Low levels of a charge with two screening lengths in four dimensions, bounded by tangent power laws

In the continuum in four dimensions, H = −½∇² + V(r) in atomic units, with V(r) = −(12e^(−r) + 10e^(−4r))/r. A level (n,ℓ) has n radial nodes and angular momentum ℓ. Bound (0,0), (0,1), (1,0), (1,1) and (2,0), with errors relative to each level's binding energy.

Bounds are rounded outwards (lower ones down, upper ones up). Errors and gaps come from the printed numbers.

Here V′ = 12(1 + r)e^(−r)/r² + 10(1 + 4r)e^(−4r)/r² is positive, and V″ = −12(2 + 2r + r²)e^(−r)/r³ − 20(1 + 4r + 8r²)e^(−4r)/r³. If V is a convex function of h(r), each tangent c + a h lies below V and bounds every level from below, by min–max. Concavity gives upper bounds. Any contact radius t is valid. The tables round the best t, and give the tangent's a and c, the level in the potential a h, and the bound that results. Errors are measured from the middle of the node count's intervals, in the last table.

For h = −1/r, rV″ + 2V′ = −12e^(−r) − 160e^(−4r) is negative, so V is concave in h. Then a = 12(1 + t)e^(−t) + 10(1 + 4t)e^(−4t) and c = 12e^(−t) + 40e^(−4t). The Coulomb levels give E ≤ c − 0.5a²/N², with N = n + ℓ + 1.5. This is best where t³V′ = 12t(1 + t)e^(−t) + 10t(1 + 4t)e^(−4t) equals N².
level | N | t | a | c | level of a h | upper | error
(0,0) | 1.5 | 0.106 | 21.2562 | 36.97 | −100.41 | −63.4 | 3.0%
(0,1) | 2.5 | 0.37 | 17.001 | 17.394 | −23.123 | −5.72 | 23%
(1,0) | 2.5 | 0.37 | 17.001 | 17.394 | −23.123 | −5.72 | 40%
No tangent was found that puts (1,1) or (2,0) appreciably below the threshold.

From below, V ≥ −22/r gives E ≥ −242/N²: −107.6 for (0,0), −38.8 for (0,1), −38.8 for (1,0), −19.8 for (1,1) and −19.8 for (2,0).

A validated node count gives the true levels. They are shown with the gap between the best bounds above (or the threshold, for want of an upper one), the uncertified mean radius, and the local power 1 + rV″/V′ there:
level | E between | envelope gap | ⟨r⟩ | power
(0,0) | −65.37 and −65.36 | 68% | 0.143 | −1.10
(0,1) | −7.391 and −7.390 | 448% | 0.453 | −1.44
(1,0) | −9.479 and −9.478 | 349% | 0.511 | −1.49
(1,1) | −0.3239 and −0.3238 | 6110% | 1.67 | −2.12
(2,0) | −0.9391 and −0.9390 | 2110% | 1.46 | −1.98

Of the four steps between these levels in order of energy, the envelopes prove (0,0) < (1,0).